The low levels of an electron and 8 charges in a centred pentagonal bipyramid

Centre 1 (charge 6) is at (0,0,0); centres 2–6 (charge −0.25) are at height z = 0, 3 from the z axis, at azimuths 0°, 72°, …, 288°; centre 7 (charge −0.25) is at (0,0,3); centre 8 (charge −0.25) is at (0,0,−3). They are held fixed. An electron in ℝ³, at distances r₁, …, r₈ from them, has H = −½Δ − 6/r₁ + 0.25/r₂ + … + 0.25/r₈ in atomic units. Which levels lie below −1.125, and in what order?

Bounds are rounded outwards (lower ones down, upper ones up). Gaps come from the printed bounds.

The point group D₅h makes the sites within {2–6} and {7,8} equivalent. Its 8 symmetry sectors are named here by a function that belongs to each, about the centroid, (s) being the invariant one and φ the azimuth; (x,y), (xy), (xz) and (xyz) are 2-fold. The second level of (s) is called 2(s). One s orbital on each of the 8 sites spans 3×(s), (x,y), (z) and (xy), and the 24 p orbitals span 2×(s), 4×(x,y), 3×(z), 2×(xy), 2×(xz), (xyz) and (sin 5φ).

Charge 6 alone has shells at −18, −9/2 and −2, and the others add 0.583 at its site. First-order perturbation theory within each shell is uncertified, and its states, described in brackets, needn't resemble the true ones. Matched to each sector's levels by rank, it puts 1(s) (1s) near −17.42, 1(z) (2p) near −3.918, 2(s) (2s) near −3.917, 1(x,y) (2p) near −3.916, 1(xz) (3d) near −1.433, 2(z) (3p) near −1.433, 3(s) (mostly 3s) near −1.430, 2(x,y) (3p) near −1.421, 1(xy) (3d) near −1.412 and 4(s) (mostly 3d) near −1.405.

By Birman–Schwinger, the levels below −(1.5)²/2 are as many as the eigenvalues above 1.5 of Σ ZᵢPᵢₙ/n, where Zᵢ is site i's charge and Pᵢₙ projects on its shell n of Sturmians (hydrogen orbitals with exponent 1.5) in the inner product of −½Δ + 1.125. Past shell N, 0 ≤ 1/n ≤ 1/(N+1). The count is largest with 1/(N+1) for the charge 6 and 0 for the negative ones, and smallest the other way round. The larger count is finite once 6/(N+1) < 1.5, from N = 4 on. Interval arithmetic gives these numbers of levels in each sector, and of states in all:
N | (s) | (x,y) | (z) | (xy) | (xz) | others | states | time
2 | ≥2 | ≥1 | ≥1 | ≥0 | ≥0 | ≥0 | ≥5 | 10 ms
3 | ≥2 | ≥1 | ≥1 | ≥0 | ≥1 | ≥0 | ≥7 | 20 ms
4 | 4 | 2 | 2 | 1 | 1 | 0 | 14 | 40 ms
So exactly 14 states, not counting spin, lie below −1.125.

Moving the exponent from 1.5 until a count changes encloses each level E.
level | N=4 (0.2 s) | N=8 (0.4 s) | N=12 (2.9 s) | functions | last gap/(−E)
1(s) | [−18.1, −15.9] | [−18.0, −16.8] | [−17.78, −17.15] | 372 | 4%
2(s) | [−4.39, −3.45] | [−4.02, −3.71] | [−4.01, −3.80] | 372 | 6%
3(s) | [−1.84, −1.23] | [−1.53, −1.38] | [−1.463, −1.401] | 372 | 4%
4(s) | [−1.71, −1.18] | [−1.48, −1.32] | [−1.437, −1.362] | 372 | 6%
1(x,y) | [−4.46, −3.48] | [−4.17, −3.81] | [−4.01, −3.88] | 567 | 3%
2(x,y) | [−1.69, −1.18] | [−1.54, −1.33] | [−1.50, −1.38] | 567 | 9%
1(z) | [−4.47, −3.49] | [−4.17, −3.81] | [−4.01, −3.88] | 319 | 3%
2(z) | [−1.7, −1.2] | [−1.55, −1.35] | [−1.51, −1.39] | 319 | 9%
1(xy) | [−1.82, −1.24] | [−1.53, −1.38] | [−1.444, −1.406] | 559 | 3%
1(xz) | [−1.84, −1.27] | [−1.55, −1.40] | [−1.463, −1.427] | 473 | 3%
Of 37 pairs of levels in different sectors, these columns order 20, 20 and 20. N = 12 proves 1(s) < (2(s), 1(x,y), 1(z), not fully ordered) < (2(z), 2(x,y), 3(s), 1(xz), 1(xy), 4(s), not fully ordered).

The counts are also what Lehmann's method needs. If (H−λ)(H+1.125) is negative on the span of m independent trial functions of a sector, the top m of its counted levels lie above λ. With Ritz's upper bounds, even-tempered s, p, d and f Gaussians of that symmetry give
1(s) in [−17.41745, −17.41663], 2(s) in [−3.91744, −3.91664], 3(s) in [−1.4368, −1.4336] and 4(s) in [−1.4088, −1.4058] (180 functions, 20 s);
1(x,y) in [−3.91627, −3.91586] and 2(x,y) in [−1.4254, −1.4234] (154 functions, 53 s);
1(z) in [−3.91859, −3.91818] and 2(z) in [−1.4371, −1.4352] (113 functions, 14 s);
1(xy) in [−1.4169, −1.4137] (137 functions, 53 s);
1(xz) in [−1.4376, −1.4340] (82 functions, 59 s).
Taking the better of each pair of bounds, 1(s) < 1(z) < 2(s) < 1(x,y) < (1(xz), 2(z), 3(s), not fully ordered) < 2(x,y) < 1(xy) < 4(s).

The first excitation, to 1(z), costs between 13.4 and 13.5. Among the pairs of levels in different sectors that the first-order estimate orders, these bounds confirm 34 and reverse none.

With all lengths times 1.5, N = 12 gives 1(s) in [−18.0, −17.2], 1(z) in [−4.28, −4.03], 2(s) in [−4.18, −3.96], 1(x,y) in [−4.28, −4.03], 2(z) in [−1.69, −1.55], 1(xz) in [−1.680, −1.595], 3(s) in [−1.677, −1.591], 2(x,y) in [−1.69, −1.55], 1(xy) in [−1.676, −1.591] and 4(s) in [−1.65, −1.53]. These enclosures don't show that any pair changes order.